Ising model on the centred rectangular lattice, with J₁, J₂, J₄, J₅, J₆ and J₇

The infinite centred rectangular lattice consists of the integer points (x, y) with x + y even, with metric R² = x² + 2y². Each site has a spin σ = ±1, and H = Σ J σᵢσⱼ, counting each pair once, with couplings labelled by symmetry class.

class | R² | example | pairs per site
1 | 3 | (0,0) to (1,1) | 2
2 | 4 | (0,0) to (2,0) | 1
4 | 11 | (0,0) to (3,1) | 2
5 | 12 | (0,0) to (2,2) | 2
6 | 16 | (0,0) to (4,0) | 1
7 | 19 | (0,0) to (1,3) | 2

Bound the ground-state energy per site, E₀, for (J₁, J₂, J₄, J₅, J₆, J₇) = (−3, 2, 1, 3, 1, −3), (4, 1, −1, 1, 1, 1), (3, 3, 2, −1, −1, −3) and (−5, 1, 1, 1, −2, 1).

With spatial averages C = ⟨σᵢσⱼ⟩, the energy per site is E = 2J₁C₁ + J₂C₂ + 2J₄C₄ + 2J₅C₅ + J₆C₆ + 2J₇C₇. An inequality that holds in every state of a small cluster can be averaged over all the cluster's symmetry images. That makes it a linear constraint on these moments in any configuration, periodic or not. Below, a, b, c, … are the values on a cluster's sites, in order, and brackets give the classes of their pairs. Each step adds a constraint that the last optimum violates, and minimizes E again. The steps were picked from a wider search, with the final certificate known.

For (−3, 2, 1, 3, 1, −3), E = −6C₁ + 2C₂ + 2C₄ + 6C₅ + C₆ − 6C₇. Term by term, E ≥ −23 at the moments (C₁, C₂, C₄, C₅, C₆, C₇) = (1, −1, −1, −1, −1, 1).
On the triangle a (0,−2), b (2,0), c (1,1) [bc in class 1; ab in 5; ac in 7], ⟨(a+b−c)²⟩ = 3 − 2C₁ + 2C₅ − 2C₇ ≥ 1, as the sum is odd, so L₁ = 1 − C₁ + C₅ − C₇ ≥ 0. It was −2 at the last optimum; now linear programming gives E ≥ −11 at (1, −1, −1, −1, −1, −1).
On the triangle a (0,0), b (2,0), c (1,1) [ac, bc in 1; ab in 2], (a+b−c)² ≥ 1 gives L₂ = 1 − 2C₁ + C₂ ≥ 0. It was −2, but (0, −1, −1, −1, −1, 0) still reaches −11.
On (−2,0), (0,0), (1,1) [bc in 1; ab in 2; ac in 4], (a+b+c)² ≥ 1 gives L₃ = 1 + C₁ + C₂ + C₄ ≥ 0. It was −1; now E ≥ −29/3 at (1/3, −1/3, −1, −1, −1, −1/3).
On (−2,0), (2,0), (0,2) [ac, bc in 5; ab in 6], (a+b+c)² ≥ 1 gives L₄ = 1 + 2C₅ + C₆ ≥ 0. It was −2, but (1/3, −1/3, −1, 0, −1, 2/3) still reaches −29/3.
On (0,0), (3,1), (1,3) [ab in 4; bc in 5; ac in 7], (a+b−c)² ≥ 1 gives L₅ = 1 + C₄ − C₅ − C₇ ≥ 0. It was −2/3; now E ≥ −9 at (1/3, −1/3, −1, −1/3, −1/3, 1/3).
The certificate is E + 9 = 5L₁ + L₂ + L₃ + L₄ + L₅, in which no term is negative. From above, a search of periodic cells suggests σ = −1 only where x ≡ 0, 1, 2 mod 6 (6-site cell). Per cell 4 of 12, 4 of 6, 12 of 12, 8 of 12, 4 of 6 and 4 of 12 pairs are antiparallel, which matches the optimum, so E₀ = −9.
Relative to the ordering energy (a uniformly random configuration’s energy minus this one’s), 9, the gap went 156%, 22%, 22%, 7.4%, 7.4%, 0, and dropping one constraint reopens it to 89% (L₁), 22% (L₂), 11% (L₃), 7.4% (L₄) or 7.4% (L₅). For general couplings the multipliers are J₅ − J₆ − J₇ on L₁, (J₂ + J₆ + J₇ − 2J₁ − J₅)/3 on L₂, (2J₁ + 2J₂ + J₅ − J₆ − J₇)/3 on L₃, J₆ on L₄, J₆ − J₅ − J₇ on L₅ and (6J₄ + 2J₅ + 4J₇ − 2J₁ − 2J₂ − 2J₆)/3 on (1 + C₄). Varying J₂ alone, the proof holds for 1/2 ≤ J₂ ≤ 2.

For (4, 1, −1, 1, 1, 1), E = 8C₁ + C₂ − 2C₄ + 2C₅ + C₆ + 2C₇. With L₁ to L₅, E ≥ −14 at (−1, −1, 1, −1, 1, −1).
On (0,0), (1,1), (2,2) [ab, bc in 1; ac in 5], (a+b+c)² ≥ 1 gives L₆ = 1 + 2C₁ + C₅ ≥ 0. It was −2; now E ≥ −12 at (−1, −1, 1, 1, −1, −1).
On the sites of L₅, (a−b+c)² ≥ 1 gives L₇ = 1 − C₄ − C₅ + C₇ ≥ 0. It was −2; now E ≥ −8 at (−1, −1, 1, 1, −1, 1).
On (−2,0), (0,0), (2,0) [ab, bc in 2; ac in 6], (a+b+c)² ≥ 1 gives L₈ = 1 + 2C₂ + C₆ ≥ 0. It was −2; now E ≥ −7 at (−1, 0, 1, 1, −1, 1).
The certificate is E + 7 = 4L₆ + 2L₇ + (1/2)L₈ + (1/2)(1 + C₆). Take σ = −1 only where x ≡ 0, 1, 3, 6 mod 8 (8-site cell). Per cell 12 of 16, 4 of 8, 4 of 16, 8 of 16, 8 of 8 and 12 of 16 pairs are antiparallel, and the moments are (−1/2, 0, 1/2, 0, −1, −1/2), so E₀ = −7.
Relative to the ordering energy, 7, the gap went 100%, 71%, 14%, 0, and dropping one constraint reopens it to 100% (L₆), 57% (L₇) or 14% (L₈). The simpler choice of σ = +1 only where x ≡ 0 mod 3 (3-site cell) has moments (−1/3, −1/3, 1, −1/3, −1/3, −1/3), so the certificate's nonzero term is 1 + C₆ = 2/3, and it lies (1/2)·(2/3) = 1/3 above the lower bound.

For (3, 3, 2, −1, −1, −3), E = 6C₁ + 3C₂ + 4C₄ − 2C₅ − C₆ − 6C₇. With L₁ to L₈, E ≥ −14 at (−1, −1, 1, 1, 1, 1).
On (0,0), (2,0), (1,3) [ab in 2; ac, bc in 7], (a+b−c)² ≥ 1 gives L₉ = 1 + C₂ − 2C₇ ≥ 0. It was −2; now E ≥ −32/3 at (−1, −1/3, 1/3, 1, 1, 1/3).
On the sites of L₁, (b+c−a)² ≥ 1 gives L₁₀ = 1 + C₁ − C₅ − C₇ ≥ 0. It was −4/3; now E ≥ −9 at (−1/2, 0, −1/2, 0, 1, 1/2).
On a (0,0), b (2,0), c (−1,1), d (1,1), e (0,2), f (1,3) [ac, ad, bd, ce, de, ef in 1; ab, cd in 2; ae, df in a further class 3, with R² = 8; bc in 4; be, cf in 5; af, bf in 7], ⟨(a+2b+c+d+e−f)²⟩ = 9 + 10C₁ + 6C₂ + 4C₄ + 2C₅ − 6C₇ ≥ 1, so L₁₁ = 4 + 5C₁ + 3C₂ + 2C₄ + C₅ − 3C₇ ≥ 0. It was −1; now E ≥ −8 at (−3/5, 1/5, −3/5, 1/5, 1, 1/5).
On a (1,−1), b (0,0), c (2,0), d (1,1), e (3,1), f (0,2), add these lines, whose means follow the arrows:
  ab + bd + cd + ce + df → 5C₁
  bc + de → 2C₂
  be + ef → 2C₄
  cf → C₅
  −af → −C₇
Over 2⁶ states the least sum is −3, so L₁₂ = 3 + 5C₁ + 2C₂ + 2C₄ + C₅ − C₇ ≥ 0. It was −4/5, but (−3/7, 3/7, −3/7, −1/7, 1, 5/7) still reaches −8.
On a (−2,0), b (0,0), c (2,0), d (−1,1), e (1,1), f (0,2), g (−1,3), k (1,3), add:
  bd + be + df + ef + fg + fk − (ad + ce) → 4C₁
  2gk + ab + bc → 4C₂
  2(ae + cd) → 4C₄
  −(dk + eg) → −2C₅
  −2ac → −2C₆
  −2(ag + bg + bk + ck) → −8C₇
Over 2⁸ states the least sum is −8, so L₁₃ = 4 + 2C₁ + 2C₂ + 2C₄ − C₅ − C₆ − 4C₇ ≥ 0. It was −4/7; now E ≥ −15/2 at (−1/2, 1/2, −1/2, 0, 1, 1/2).
The certificate is E + 15/2 = L₅ + (1/8)L₆ + (7/8)L₁₀ + (5/8)L₁₂ + (7/8)L₁₃ + (1/8)(1 − C₆). Take σ = −1 only where 4x + y ≡ 0, 1, 2, 3, 7, 8, 9, 10 mod 16 (16-site cell). Per cell 24 of 32, 4 of 16, 24 of 32, 16 of 32, 0 of 16 and 8 of 32 pairs are antiparallel, which matches the optimum, so E₀ = −15/2.
Relative to the ordering energy, 15/2, the gap went 87%, 42%, 20%, 6.7%, 6.7%, 0, and dropping one constraint reopens it to 6.7% (L₅), 0.74% (L₆), 17% (L₁₀), 6.7% (L₁₂) or 6.7% (L₁₃). As C₁ = −1/2 + (1/8)L₆ + (3/8)L₁₀ + (1/8)L₁₂ − (1/8)L₁₃ + (1/8)(1 − C₆), any configuration within ε of E₀ has −1/2 − (1/7)ε ≤ C₁ ≤ −1/2 + ε.

For (−5, 1, 1, 1, −2, 1), E = −10C₁ + C₂ + 2C₄ + 2C₅ − 2C₆ + 2C₇. With L₁ to L₁₃, E ≥ −17 at (1, 1, −1, −1, 1, −1).
On the sites of L₆, (a−b+c)² ≥ 1 gives L₁₄ = 1 − 2C₁ + C₅ ≥ 0. It was −2; now E ≥ −13 at (1, 1, −1, 1, 1, −1).
On the sites of L₁, (a−b+c)² ≥ 1 gives L₁₅ = 1 − C₁ − C₅ + C₇ ≥ 0. It was −2; now E ≥ −31/3 at (1/3, −1/3, −1, −1/3, 1, −1).
On (0,0), (4,0), (1,1) [ac in 1; bc in 4; ab in 6], (b+c−a)² ≥ 1 gives L₁₆ = 1 − C₁ + C₄ − C₆ ≥ 0. It was −4/3; now E ≥ −23/3 at (1/3, −1/3, −1, −1/3, −1/3, −1).
On the sites of L₉, (a+b+c)² ≥ 1 gives L₁₇ = 1 + C₂ + 2C₇ ≥ 0. It was −4/3; now E ≥ −7 at (1/2, 0, −1, 0, −1/2, −1/2).
On a (−1,−1), b (−2,0), c (2,0), d (1,1), e (0,2) [ab, cd, de in 1; ac, bd in 4; ad, be, ce in 5; bc in 6; ae in 7], ⟨(a−b+c−d+e)²⟩ = 5 − 6C₁ + 4C₄ − 2C₅ − 2C₆ + 2C₇ ≥ 1, so L₁₈ = 2 − 3C₁ + 2C₄ − C₅ − C₆ + C₇ ≥ 0. It was −3/2, but (1/2, 0, 1/2, 0, 1, −1/2) still reaches −7.
On the sites of L₁₁, ⟨(a+2b−c−d+e+f)²⟩ = 9 − 10C₁ + 6C₂ − 4C₄ + 2C₅ + 6C₇ ≥ 1, so L₁₉ = 4 − 5C₁ + 3C₂ − 2C₄ + C₅ + 3C₇ ≥ 0. It was −1; now E ≥ −47/7 at (3/7, 3/7, 3/7, −1/7, 1, −5/7).
On the sites of L₁₃, add:
  −(ad + bd + be + ce + df + ef) − 2(fg + fk) → −10C₁
  2gk + ab + bc → 4C₂
  ae + cd → 2C₄
  −(af + cf) → −2C₅
  −2ac → −2C₆
  2(ag + bg + bk + ck) → 8C₇
Over 2⁸ states the least sum is −8, so L₂₀ = 4 − 5C₁ + 2C₂ + C₄ − C₅ − C₆ + 4C₇ ≥ 0. It was −4/7; now E ≥ −33/5 at (3/5, 1/5, 3/5, 1/5, 1, −1/5).
On a (1,−1), b (−2,0), c (0,0), d (2,0), e (−1,1), f (1,1), g (0,2), add:
  −(ac + ad + be + ce + cf + df + eg + fg) → −8C₁
  cd + ef → 2C₂
  ab → C₄
  bg → C₅
  −bd → −C₆
  ag → C₇
Over 2⁷ states the least sum is −4, so L₂₁ = 4 − 8C₁ + 2C₂ + C₄ + C₅ − C₆ + C₇ ≥ 0. It was −4/5; now E ≥ −13/2 at (1/2, 1/2, 1/2, 0, 1, −1/2).
The certificate is E + 13/2 = (21/8)L₁₄ + (3/4)L₁₆ + (3/8)L₁₈ + (3/8)L₂₀ + (1/8)L₂₁ + (3/8)(1 − C₆). Take σ = −1 only where 4x + y ≡ 0, 1, 3, 4, 6, 9, 11, 14 mod 16 (16-site cell). Per cell 8 of 32, 4 of 16, 8 of 32, 16 of 32, 0 of 16 and 24 of 32 pairs are antiparallel, which matches the optimum, so E₀ = −13/2.
Relative to the ordering energy, 13/2, the gap went 162%, 100%, 59%, 18%, 7.7%, 7.7%, 3.3%, 1.5%, 0, and dropping one constraint reopens it to 30% (L₁₄), 3.3% (L₁₆), 3.3% (L₂₀) or 1.5% (L₂₁). Dropping just L₁₈ costs nothing. For general couplings the multipliers are (12J₅ + 10J₇ − 2J₁ − 9J₂ − 2J₄)/8 on L₁₄, (6J₁ + 5J₂ + 14J₄ + 12J₅ + 2J₇)/4 on L₁₆, (−6J₁ − 7J₂ − 6J₄ − 12J₅ − 2J₇)/8 on L₁₈, (2J₁ + J₂ + 2J₄ + 4J₅ + 6J₇)/8 on L₂₀, (3J₂ − 2J₁ − 2J₄ − 4J₅ − 6J₇)/8 on L₂₁ and (−6J₁ − 7J₂ − 22J₄ − 12J₅ − 8J₆ − 2J₇)/8 on (1 − C₆). Varying J₅ alone, the proof holds for 3/4 ≤ J₅ ≤ 5/4. Above 5/4 the structure is beaten by σ = −1 only where y ≡ 0, 1, 2 mod 6 (6-site cell), with moments (1/3, 1, 1/3, −1/3, 1, −1).

The searches whose results were kept took 0.4 s.